Pairing of 14 active nucleons in orbits of a spherical Nilsson potential: quasi-spin bounds

Above a frozen core, the model keeps four levels (1f7/2, 1f5/2, 2p3/2, 2p1/2) at ε = 0, 3.3, 3.8, 5.2 MeV, with room for Ω = 4, 3, 2, 1 time-reversed pairs. All 14 nucleons are paired (seniority 0). With p_j pairs in level j, and S₊ = Σ S_j₊ creating a pair in any state,
H = 6.6 p₂ + 7.6 p₃ + 10.4 p₄ − G S₊S₋, G = 1.5 MeV.
Bound the lowest energy E in this sector.

Bounds are rounded outwards (lower ones down, upper ones up), and the terms that go into them to the safe side. Gaps come from the printed numbers, unless stated otherwise.

The levels are quasi-spins 2, 3/2, 1, 1/2, with S_j₊S_j₋ = p_j(Ω_j − p_j + 1). The Fermi sea p = (4, 3, 0, 0) gives E ≤ 19.8 − 1.5·(4·1 + 3·1) = 9.3. The total quasi-spin is ≤ 5, so its Casimir gives S₊S₋ ≤ 7·4 = 28 and E ≥ 19.8 − 1.5·28 = −22.2. The state φ that attains 28 fills each level to 7/10, and has energy (7/10)·45.4 − 42 ≤ −10.22.

Cauchy–Schwarz. Here the hole ordering S₊S₋ = S₋S₊ + 4 does better. With weights w = 0.29, 0.33, 0.23, 0.15 of sum 1, S₋S₊ ≤ Σ S_j₋S_j₊/w_j, so H ≥ Σ f_j(p_j) − 6 with convex f_j:
f₁ = −(1.5/0.29)(p + 1)(4 − p), increments −10.34, 0, 10.34, 20.69
f₂ = 6.6 p − (1.5/0.33)(p + 1)(3 − p), increments 2.05, 11.15, 20.24
f₃ = 7.6 p − (1.5/0.23)(p + 1)(2 − p), increments 7.60, 20.64
f₄ = 10.4 p − (1.5/0.15)(p + 1)(1 − p), increments 20.40
The 7 smallest increments end at 20.24 (next: 20.40) and give p = (3, 3, 1, 0), so E ≥ −20.69 + 19.8 − 5.444 − 10 − 6 ≥ −22.34.

Schur complement. The state φ draws 7 of 10 places without replacement, so its energy variance is (7·3/9)·[354.36/10 − (45.4/10)²] ≤ 34.591. Orthogonal to φ the quasi-spin is ≤ 4, so S₊S₋ ≤ 6·3 and H ≥ 19.8 − 1.5·18 = −7.2. The lower root of (−10.22 − E)(−7.2 − E) = 34.591 gives E ≥ −14.79.

Two-level pieces. Write H as a sum of three pieces, each with one step of the spectrum and a share of G, so that E is at least the sum of their minima. With q pairs above level k, a piece is tridiagonal in q, for two quasi-spins that Perron–Frobenius makes maximal.
k | piece | quasi-spins | q | lowest ≥
1 | 6.6 q − 1.005 S₊S₋ | 2, 3 | 3 to 6 | −2.624
2 | 1 q − 0.18 S₊S₋ | 7/2, 3/2 | 0 to 3 | −3.239
3 | 2.8 q − 0.315 S₊S₋ | 9/2, 1/2 | 0 to 1 | −7.482
Piece 1 has diagonal (3.72, 8.31, 16.92, 29.55) and off-diagonal −1.005·(√48, √60, 6). Shifted by 2.624, its pivots are 6.34, 3.29, 1.13, 0.14 > 0.
Piece 2 has diagonal (−1.26, −1.7, −1.42, −0.42) and off-diagonal −0.18·(√21, √48, √45). Shifted by 3.239, its pivots are 1.98, 1.20, 0.518, 0.0032 > 0.
Piece 3 has diagonal (−6.615, −5.075) and off-diagonal −0.315·(√21). Shifted by 7.482, its pivots are 0.867, 0.0036 > 0.
Summing all three, E ≥ −13.35.

Barta. No off-diagonal element of H is positive, so E is at least the least local energy Hψ/ψ of any ψ > 0. With the amplitude Π x_j^p_j on each placement of the 7 pairs, Hψ/ψ = Σ 2ε_j p_j − G[7 + (Σ p_j/x_j)(Σ (Ω_j − p_j) x_j)]. For x = 1, 0.677, 0.625, 0.504, the five lowest of the 15 fillings p and the highest are
(4, 1, 2, 0): 21.8 − 1.5·(7 + 8.6772·1.858) ≥ −12.884
(4, 3, 0, 0): 19.8 − 1.5·(7 + 8.43132·1.754) ≥ −12.883
(4, 0, 2, 1): 25.6 − 1.5·(7 + 9.1842·2.031) ≥ −12.880
(4, 2, 1, 0): 20.8 − 1.5·(7 + 8.5543·1.806) ≥ −12.874
(1, 3, 2, 1): 45.4 − 1.5·(7 + 10.6155·3) ≥ −12.870
(2, 3, 2, 0): 35 − 1.5·(7 + 9.6314·2.504) ≥ −11.676
So E ≥ −12.884.

The projected BCS state (S₁₊ + 0.66 S₂₊ + 0.61 S₃₊ + 0.49 S₄₊)⁷|0⟩/7! has a squared norm of about 2.59, the t⁷ coefficient of (1 + t)⁴ (1 + 0.4356 t)³ (1 + 0.3721 t)² (1 + 0.2401 t). It has ⟨p⟩ ≈ 3.31, 1.97, 1.23, 0.492 and, from unrounded values, Σ 2ε_j⟨p_j⟩ ≤ 27.47054 and ⟨S₊S₋⟩ ≥ 26.603384, so E ≤ 27.47054 − 1.5·26.603384 ≤ −12.4345. Barta's least and greatest local energies Hψ/ψ for a converged ψ > 0 (15 components, 10 ms) give −12.4372 ≤ E ≤ −12.4371, with ⟨p⟩ ≈ 3.31, 1.96, 1.23, 0.498. That upper bound is a gain of 21.7371 MeV on the sea, of which this projected state misses 0.012%.

The column G = 1.5 gives the gap from each lower bound above to −12.4371, as a share of that gain. The other two use their own gains, and retuned, unrounded bounds.
method | G = 0.375 | G = 1.5 | G = 6 | time
Casimir | 231% | 45% | 10% | <1 ms
Cauchy–Schwarz | 131% | 46% | 32% | 30 ms
Schur | 202% | 11% | 0.12% | <1 ms
two-level pieces | 52% | 4.2% | 0.20% | 20 ms
Barta | 17% | 2.1% | 0.13% | 20 ms